Size consistency of a 2-RDM bound: 4 electrons in 3 orbitals of thioformamide with its C–H6 bond stretched to 2.60 Å, far from 4 electrons in 4 orbitals of the singlet [B][GeH3] with its B–Ge bond stretched to 4.35 Å

A. Thioformamide (CH₃NS, SMILES NC=S), with its C–H6 bond stretched from 1.09 to 2.60 Å. Bond lengths in Å: C–S 1.63. We keep 4 electrons in 3 atom-centred combinations of RHF/cc-pVDZ orbitals, and freeze the other 28. They are 1 = sp(C→H6), 2 = s(H6), 3 = p(S).

B. The singlet BGeH₃ (SMILES [B][GeH3]), with its B–Ge bond stretched from 1.96 to 4.35 Å. We keep 4 electrons in 4 atom-centred combinations of RHF/def2-SVP orbitals, and freeze the other 36. They are 4 = s(B), 5 = p(B→Ge), 6 = sp(Ge→B), 7 = pz(B).

H = Σ h_pq E_pq + ½ Σ (pq|rs)(E_pq E_rs − δ_qr E_ps), where E_pq = a_p†a_q + b_p†b_q, and a and b annihilate up and down electrons. Our bounds are for this finite model, defined by these rounded integrals, with h_pq = h_qp, (pq|rs) = (qp|rs) = (rs|pq) and all others zero. All energies are in millihartree.
h11 = −1292, h22 = −1019, h33 = −1197, h44 = −1472, h55 = −1238, h66 = −889, h77 = −1245, h12 = −55, h13 = 88, h23 = −8, h45 = −41, h46 = −6, h56 = −34
(11|11) = 611, (11|22) = 244, (11|33) = 274, (22|22) = 570, (22|33) = 153, (33|33) = 468, (44|44) = 473, (44|55) = 425, (44|66) = 146, (44|77) = 458, (55|55) = 422, (55|66) = 167, (55|77) = 403, (66|66) = 413, (66|77) = 146, (77|77) = 481
(12|12) = 6, (13|13) = 7, (23|23) = 2, (45|45) = 86, (46|46) = 1, (47|47) = 96, (56|56) = 3, (57|57) = 23
(11|12) = −18, (11|13) = 6, (11|23) = −1, (22|12) = −11, (22|13) = 6, (22|23) = −10, (33|12) = −2, (33|13) = −10, (33|23) = −3, (44|45) = −13, (44|46) = −1, (44|56) = −11, (55|45) = 13, (55|46) = −1, (55|56) = −9, (66|45) = 23, (66|46) = −2, (66|56) = 3, (77|45) = 2, (77|46) = −2, (77|56) = −10
(12|13) = 1, (12|23) = 1, (13|23) = 1, (45|46) = −4, (45|56) = 3, (46|56) = 1, (47|57) = 5, (47|67) = −1, (57|67) = −1

A and B are so far apart that they don't interact, but we treat them as one system, with one electron removed, so N = 7. Does the error of a lower bound add over the two, and how cheaply can we bound the energy E of the lowest doublet to within 1, using no density matrix that covers a whole molecule? The variational 2-RDM (two-electron reduced density matrix) lower bound, or bootstrap, is a semidefinite program. Its unknowns are the one- and two-body moments (expectation values), and it minimizes ⟨H⟩ under conditions that the true state meets. The moments that it finds, the minimizer, need not be those of any state. They can be taken real, and averaged over spin rotations, the changes of orbitals' signs that leave H unchanged and a common phase of A's orbitals. For an open shell, averaging over rotations makes the program smaller but the bound weaker. We start with the sum rules ⟨N⟩ = 7, ⟨E_pq N⟩ = 7⟨E_pq⟩ and ⟨S²⟩ = ¾, and with ⟨O†O⟩ ≥ 0 for every O that removes two electrons (the P condition), adds two (Q) or moves one (G). At each step we try further conditions, going on to larger ones, up to a limit, if none gains much. We shortlist them by their results, and from that list keep the cheapest that meets the target, or else the cheapest that gains at least three quarters as much as the best.

For orbital 1, say, α1 = a1†a1, β1 = b1†b1, α1′ = 1 − α1, n1 = E11, m1 = 2 − n1, q1 = n1 − 1, S1 is its spin, and z1 and s1 project on zero and single occupation. A configuration lists the number of electrons in each orbital. The upper bound comes from a trial state, here the lowest doublet eigenvector, at −6392.19. Its main configurations, with their weights rounded down, are 1112110 55.7%, 1112020 10.6%, 0122110 8.4%, 2102110 5.5%, 2012110 5.2%, 1022110 2.2%. Numbers are computed in floating point unless they are called proved. Proved bounds are rounded outwards. Unproved energies and gains can be off by 1 in their last digit, as we round them so that they add up. Working uses the printed numbers, an expectation value given without working uses the unrounded moments, and a 0 may be a small number rounded.

The best way to share the electrons is A with 3 electrons and spin ½, at −2951.674, and B with 4 electrons and spin 0, at −3440.515. On each alone, P, Q and G leave gaps of 2.41 and 1.20, which add up to 3.61. H has no terms that link A and B, so equally good minimizers can differ in the moments that do, and a difference or violation there may cost no energy.

Step 1. P, Q and G give −6459.95, which leaves a gap of 67.76. We show a few of the moments, rounded, in units of 10⁻³. We mostly pick ones that differ a lot from the trial state's, or that a test below depends on.
moment | meaning | trial state | minimizer
q1 | excess electrons in sp(C→H6) of A | 21 | 130
q3 | excess electrons in p(S) of A | 64 | 331
q5 | excess electrons in p(B→Ge) of B | −117 | −378
m4n7 | holes in s(B) of B times electrons in pz(B) of B | 140 | 216
S2·S3 | spin correlation of s(H6) of A and p(S) of A | 142 | −6
E21 | an electron from sp(C→H6) of A to s(H6) of A | 373 | 496
E54² | a pair from s(B) of B to p(B→Ge) of B | −42 | −240
Against the trial state, the minimizer changes the terms of H that move no electrons by −68.3. Among the others, it saves most on moving an electron from sp(C→H6) of A to s(H6) of A (−20.9), then a pair from s(B) of B to p(B→Ge) of B (−17.0), then a pair from s(B) of B to pz(B) of B (−6.5).

From the trial state to the minimizer, A's mean number of electrons goes 3.0000 → 3.4535, its variance 0.0000 → 0.0151 and its squared spin 0.7500 → 0.3587. A's energy changes by −168.80, and B's by +101.04.

At each step we separately build a bound on each molecule's own energy, and may reserve a numbered test for one of them, even if other kinds of test promise more. To find the other numbered tests, we scan thousands of simple inequalities at the minimizer, and pick a few that it breaks, favouring short ones with a large estimated gain.

(1) X = q1 + q3, the electrons in sp(C→H6) of A and p(S) of A less 2, takes integer values, so X² ≥ X.
⟨X⟩ = ⟨q1 + q3⟩ = 130 + 331 = 461
⟨X²⟩ = ⟨2 − s1 − s3 + 2 q1q3⟩ = 2000 − 720 − 635 + 2(−151) = 343
⟨½X(X − 1)⟩ = ½(343) − ½(461) = −59, which is impossible. The trial state gives 10.3.

(2) X = q1 + q2 + q3, the electrons in molecule A less 3, takes integer values, so X² ≥ X.
⟨X⟩ = ⟨q1 + q2 + q3⟩ = 130 + (−7) + 331 = 454
⟨X²⟩ = ⟨3 − s1 − s2 − s3 + 2 q1q2 + 2 q1q3 + 2 q2q3⟩ = 3000 − 720 − 878 − 635 + 2(−88) + 2(−151) + 2(−34) = 221
⟨½X(X − 1)⟩ = ½(221) − ½(454) = −116.5, which is impossible. The trial state gives 0.

(3) Let F be the part of H on molecule B.
Diagonalizing it for each number of electrons and spin that can occur there, and rounding down to eighths, shows that F is at least: (0, 0) 0, (1, ½) −1479.25, (2, 0) −2520.625, (2, 1) −2381.25, (3, ½) −3124, (3, 3/2) −2978, (4, 0) −3440.625, (4, 1) −3399.75, (4, 2) −3308, (5, ½) −3443.125, (5, 3/2) −3346.25, (6, 0) −3136.875, (6, 1) −3162, (7, ½) −2468, (8, 0) −1337.
With X = n4 + n5 + n6 + n7 − 4, it follows that F ≥ L = −3441 − 317 X. This is a subsystem constraint.
As plain numbers, the minimizer has ⟨F⟩ = −3339.47 and ⟨X⟩ = −0.4535, so ⟨F − L⟩ = −3339.47 + 3441 + 317(−0.4535) ≈ −42.23, which is impossible. The trial state gives 0.49.

Erdahl's T1 condition is ⟨O†O + OO†⟩ ≥ 0 for any sum O of products of three annihilators. The three-body terms cancel. T2 is like T1, but for products of a creator followed by two annihilators. T2′ extends T2 by letting each of its two squares add its own single annihilators, on any of the same orbitals, to O. Braces limit O to some orbitals. Three sets in braces give the orbitals for each of O's three factors. Doublet or quartet limits O to that spin. We can ask that a few orbitals have a positive reduced density matrix, with only the electron numbers and spins that the other orbitals can complete. Its higher moments are new unknowns, shared with any other condition on those orbitals.
A condition's cost is its number of Lagrange multipliers: one for an equation or inequality, and r(r + 1)/2 for each spin block with r rows, which makes 3724 for P, Q and G. Its least eigenvalue is that of its matrix at the current minimizer, in the moments' units, with a row for each distinct product of operators. Its gain is the rise in the bound when we add it and solve again. A density matrix has a row for each allowed state. Higher moments are chosen to make the least eigenvalue as large as possible, even where kept conditions share them.
We usually include T1 or T2 on one whole molecule, drawn at random. To search for good orbitals for another condition, we estimate the gains of many choices, solve with up to three of the most promising, and list the best. Other candidates may just take the orbitals of a numbered test. In all we solve with 14 conditions, and list 8.
condition | cost | least eigenvalue | gain
(2) alone | 1 | – | 47.80
(3) alone | 1 | – | 41.62
doublet T1 on {4}{7}{4,5} | 6 | −45 | 10.59
density matrix of {1,3} | 15 | −9.3 | 7.18
T2 on {4,5} | 39 | −36 | 2.50
T1 on {1,2,3,5} | 220 | −64 | 28.68
T2′ on {4,5,6}†{5}{4,5,6} | 252 | −45 | 3.50
T2 on {1,2,3} | 423 | −30 | 4.84
We keep (2) alone, and the gap falls to 19.96.

Step 2.
moment | meaning | trial state | minimizer
q5 | excess electrons in p(B→Ge) of B | −117 | −311
z4 | s(B) of B empty | 38 | 72
S4·S5 | spin correlation of s(B) of B and p(B→Ge) of B | 0 | 20
E21 | an electron from sp(C→H6) of A to s(H6) of A | 373 | 451
E54² | a pair from s(B) of B to p(B→Ge) of B | −42 | −187

A's mean number of electrons goes 3.0000 → 3.2290, its variance 0.0000 → 0.1766 and its squared spin 0.7500 → 0.4378. A's energy changes by −78.526, and B's by +58.563.

(4) The spin of p(B→Ge) of B can couple to s(B) of B only while that holds one electron, and S4·S5 is −¾ in a singlet and ¼ in a triplet. So S4·S5 ≤ ¼ s4.
⟨¼ s4 − S4·S5⟩ = ¼(15) − 20 = −16.25, which is impossible. The trial state gives 0.8.

(5) W = S4·S6 − 3 S4·S5 vanishes unless s(B) of B has an unpaired electron. If only orbital 6 has one too, W ≥ −¾, and if only 5 has, W ≥ −¾. If both have, W is −½ in the quartet and ½ ± ½√13 in the doublets. So, rounding down, W ≥ −(11/8) s4.
⟨(11/8) s4 + S4·S6 − 3 S4·S5⟩ = (11/8)(15) + (−18) − 3(20) ≈ −57, which is impossible. The trial state gives 2.2.

(6) Let F be the part of H on molecule B.
Diagonalizing it for each number of electrons and spin that can occur there shows that F is at least: (0, 0) 0, (1, ½) −1479.25, (2, 0) −2520.625, (2, 1) −2381.25, (3, ½) −3124, (3, 3/2) −2978, (4, 0) −3440.625, (4, 1) −3399.75, (4, 2) −3308, (5, ½) −3443.125, (5, 3/2) −3346.25, (6, 0) −3136.875, (6, 1) −3162, (7, ½) −2468, (8, 0) −1337.
With X = n4 + n5 + n6 + n7 − 4 and T = S4 + S5 + S6 + S7, it follows that F ≥ L = −3440.625 − 161 X + 140 X² + 20 T².
As plain numbers, the minimizer has ⟨F⟩ = −3381.95, ⟨X⟩ = −0.229, ⟨X²⟩ = 0.229 and ⟨T²⟩ = 0.234, so ⟨F − L⟩ = −3381.95 + 3440.625 + 161(−0.229) − 140(0.229) − 20(0.234) ≈ −14.93, which is impossible. The trial state gives 0.11.

We solve with 15 conditions, and list 9.
condition | cost | least eigenvalue | gain
(4) alone | 1 | – | 0.67
(6) alone | 1 | – | 10.70
(5) alone | 1 | – | 0.53
T1 on {1,2,3} | 37 | −32 | 7.06
T2 on {4,5} | 39 | −26 | 1.09
(4) for every choice of orbitals | 42 | – | 1.05
T2′ on {2}†{1,3}{2,3} | 97 | −32 | 2.98
T1 on {4,7}{5,7}{5,6,7} | 101 | −42 | 7.91
T2 on {4,5,6,7} | 2380 | −43 | 6.59
We keep (6) alone, and the gap falls to 9.26.

Step 3. The unit is now 10⁻⁴.
moment | meaning | trial state | minimizer
q5 | excess electrons in p(B→Ge) of B | −1169 | −4051
z4 | s(B) of B empty | 381 | 1111
S2·S6 | spin correlation of s(H6) of A and sp(Ge→B) of B | 0 | 809
S6·S7 | spin correlation of sp(Ge→B) of B and pz(B) of B | 0 | −1478
E54² | a pair from s(B) of B to p(B→Ge) of B | −420 | −3090

A's mean number of electrons goes 3.0000 → 3.3331, its variance 0.0000 → 0.2221 and its squared spin 0.7500 → 0.4105. A's energy changes by −110.43, and B's by +101.17.

(7) Let T = S1 + S2 + S3, the spin of molecule A, and R = S − T. They must couple to spin ½, so T·S = ½(S² + T² − R²) is 0 if T² = 0, and otherwise has these ranges: T² = ¾, −¼ to ¾; T² = 2, −½ to 1; T² = 15/4, −¾ to 5/4. So T² − T·S ≥ 0.
⟨T·R⟩ = ⟨S1·S4 + S1·S5 + S1·S6 + S1·S7 + S2·S4 + S2·S5 + S2·S6 + S2·S7 + S3·S4 + S3·S5 + S3·S6 + S3·S7⟩ = −63 + (−42) + (−173) + (−137) + 107 + 153 + 809 + 166 + 122 + 104 + 230 + 168 = 1444
With T·S = T² + T·R, ⟨T² − T·S⟩ = ⟨−T·R⟩ = −1444, which is impossible. The trial state gives 0.

(8) The spin of s(B) of B can't pair fully with sp(C→H6) of A and sp(Ge→B) of B at once. They have spin j ≤ 1, and its product with a spin ½ is at least −(j + 1)/2. So S4·(S1 + S6) ≥ −s4.
⟨s4 + S1·S4 + S4·S6⟩ = 321 + (−63) + (−649) = −391, which is impossible. The trial state gives 8.4.

We solve with 13 conditions, and list 9.
condition | cost | least eigenvalue | gain
(7) alone | 1 | – | 4.61
(7) for every choice of orbitals | 35 | – | 4.61
doublet T1 on {1,2,3} | 36 | −408 | 6.21
T1 on {1,2,3} | 37 | −408 | 7.15
T2 on {4,6} | 39 | −272 | 0.00
T1 on {4,7}{5,7}{5,6,7} | 101 | −458 | 0.28
density matrix of {1,4,6} | 105 | −17 | 0.00
(8) for every choice of orbitals | 105 | – | 0.00
T1 on {4,5,6,7} | 220 | −459 | 0.36
The last addition has cut the gain of T1 on {4,7}{5,7}{5,6,7} from 7.91 to 0.28. We keep doublet T1 on {1,2,3}, and the gap falls to 3.05.

Step 4.
moment | meaning | trial state | minimizer
s5 | p(B→Ge) of B singly occupied | 8081 | 5552
z4 | s(B) of B empty | 381 | 1062
S1·S2 | spin correlation of sp(C→H6) of A and s(H6) of A | −2020 | −2902
S6·S7 | spin correlation of sp(Ge→B) of B and pz(B) of B | 0 | −1317
E54² | a pair from s(B) of B to p(B→Ge) of B | −420 | −2705
Against the trial state, the minimizer changes the terms of H that move no electrons by +4.1. Among the others, it saves most on moving a pair from s(B) of B to p(B→Ge) of B (−19.7), then an electron from sp(C→H6) of A to s(H6) of A (−11.5), then a pair from s(B) of B to pz(B) of B (−7.9).

A's mean number of electrons goes 3.0000 → 3.2238, its variance 0.0000 → 0.1737 and its squared spin 0.7500 → 0.4838. A's energy changes by −70.89, and B's by +67.84.

(9) The spin of sp(Ge→B) of B can couple to s(B) of B only while that holds one electron. So S4·S6 ≥ −¾ s4.
⟨¾ s4 + S4·S6⟩ = ¾(268) + (−610) = −409, which is impossible. The trial state gives 0.7.

(10) This tests a diagonal element of T1 on molecule A, with u = a1a2a3, writing (u,v) for ⟨u†v + vu†⟩.
(u,u) = ⟨α1α2α3 + α1′α2′α3′⟩ = ⟨1 − α1 − α2 − α3 + α1α2 + α1α3 + α2α3⟩ = 10000 − 5279 − 4769 − 6072 + 1360 + 1473 + 3123 = −164, which is impossible. The trial state gives 0.

We solve with 14 conditions, and list 8.
condition | cost | least eigenvalue | gain
(9) alone | 1 | – | 0.00
T1 on {1,2,3} | 37 | −164 | 0.94
T2 on {4,6} | 39 | −273 | 0.00
(9) for every choice of orbitals | 42 | – | 0.00
doublet T1 on {4,7}{5,7}{5,6,7} | 91 | −481 | 0.00
density matrix of {4,5,6} | 105 | −36 | 0.03
T2′ on {2,3}†{1,2}{1,2,3} | 274 | −170 | 1.43
T2 on {1,2,3} | 423 | −253 | 1.53
We keep T2′ on {2,3}†{1,2}{1,2,3}, and the gap falls to 1.62.

Step 5.
moment | meaning | trial state | minimizer
q3 | excess electrons in p(S) of A | 643 | 2514
z4 | s(B) of B empty | 381 | 1078
m4n7 | holes in s(B) of B times electrons in pz(B) of B | 1404 | 3445
S6·S7 | spin correlation of sp(Ge→B) of B and pz(B) of B | 0 | −1431
E54² | a pair from s(B) of B to p(B→Ge) of B | −420 | −2909

A's mean number of electrons goes 3.0000 → 3.2793, its variance 0.0000 → 0.2013 and its squared spin 0.7500 → 0.5473. A's energy changes by −85.89, and B's by +84.27.

(11) X = α3 + β5 + β6 + β7 − β4′ − 1 takes integer values, so X(X − 1) ≥ 0.
⟨½X(X − 1)⟩ = ⟨1 − α3 + 2 β4′ − β5 − β6 − β7 − α3β4′ + α3β5 + α3β6 + α3β7 − β4′β5 − β4′β6 − β4′β7 + β5β6 + β5β7 + β6β7⟩ = 10000 − 6257 + 2(1220) − 3159 − 5334 − 1330 − 703 + 1783 + 3128 + 745 − 703 − 844 − 789 + 101 + 417 + 276 = −229, which is impossible. The trial state gives 0.

(12) W = S4·S6 − S4·S7 vanishes unless s(B) of B has an unpaired electron. If only orbital 6 has one too, W ≥ −¾, and if only 7 has, W ≥ −¼. If both have, W is 0 in the quartet and ±½√3 in the doublets. So, rounding down, W ≥ −⅞ s4.
⟨⅞ s4 + S4·S6 − S4·S7⟩ = ⅞(285) + (−661) − 217 ≈ −629, which is impossible. The trial state gives 4.5.

(13) Let F be the part of H on molecule A.
Diagonalizing it for each number of electrons and spin that can occur there shows that F is at least: (0, 0) 0, (1, ½) −1350.25, (2, 0) −2314.625, (2, 1) −2251.625, (3, ½) −2951.75, (3, 3/2) −2852, (4, 0) −3254.625, (4, 1) −3199.5, (5, ½) −3163.875, (6, 0) −2713.
With X = n1 + n2 + n3 − 3 and T = S1 + S2 + S3, it follows that F ≥ L = −2973.5 − 455 X + 173 X² + 28 T².
As plain numbers, the minimizer has ⟨F⟩ = −3037.57, ⟨X⟩ = 0.2793, ⟨X²⟩ = 0.2793 and ⟨T²⟩ = 0.5473, so ⟨F − L⟩ = −3037.57 + 2973.5 + 455(0.2793) − 173(0.2793) − 28(0.5473) ≈ −0.63, which is impossible. The trial state gives 0.83. Mixing in 0.63/1.46 ≈ 43% of the trial state would repair it, so alone it can close at most that much of the gap.

We solve with 27 conditions, and list 12. From a long list like this one we also drop some at random, but never the best of all.
condition | cost | least eigenvalue | gain
(13) alone | 1 | – | 0.10
(11) alone | 1 | – | 0.46
T1 on {4,5,7} | 37 | −384 | 0.00
T1 on {1,2,3} | 37 | 0 | 0.00
doublet T1 on {4,7}{5,7}{5,6,7} | 91 | −472 | 0.10
density matrix of {4,5,6} | 105 | −36 | 0.40
density matrix of {4,6,7} | 105 | −27 | 0.00
(12) for every choice of orbitals | 210 | – | 0.00
T2′ on {4,6}†{4,5}{6,7} | 336 | −357 | 0.00
T2 on {1,2,3} | 423 | −65 | 0.40
T2′ on {4,5,6,7}†{4,6}{5,6,7} | 1588 | −563 | 0.82
density matrices of {1,4,5,6} and {3,4,5,6} | 1886 | −9.1 | 0.40
The last addition has raised the gain of doublet T1 on {4,7}{5,7}{5,6,7} from 0.00 to 0.10. We keep T2′ on {4,5,6,7}†{4,6}{5,6,7}, and the gap falls to 0.80.

In place of our additions, the density matrices of {1,2,3} and {4,5,6,7} would treat each molecule exactly, cost 1048 and leave 0.00. Since H conserves A's number of electrons, we could also fix it with further sum rules, and take the least of the bounds for all possible numbers. For those nearest the trial state's, P, Q and G alone then give −5761.55 for 2, −6398.64 for 3 and −6379.43 for 4.

Our five additions cost 1900, and meet the target. Leaving out each addition in turn would lose 32.29, 3.58, 2.64, 1.69 and 0.82. For comparison, P, Q and G would leave 19.94 with all of T1 at a cost of 6958, or 52.09 with all of T2′ at a cost of 74781.

For the member of the multiplet with Sz = S, which S₊ annihilates, instead of the average over rotations, P, Q and G alone would cost 10675 and leave an energy gap of 61.40.

For the conditions that we kept, the Lagrange multipliers write H as a constant plus terms with nonnegative expectation values (a sum-of-squares certificate, too long to print). Rounding them and the trial state, checking in exact arithmetic and rounding the result outwards proves −6392.99 ≤ E ≤ −6392.18.
Evaluating the certificate in the trial state shows where the remaining gap is, rounded so as to add up: 0.08 in P, 0.14 in Q, 0.07 in G, 0.09 in (6), 0.06 in doublet T1 on {1,2,3}, 0.26 in T2′ on {2,3}†{1,2}{1,2,3} and 0.10 in T2′ on {4,5,6,7}†{4,6}{5,6,7}. The other condition has under 0.01.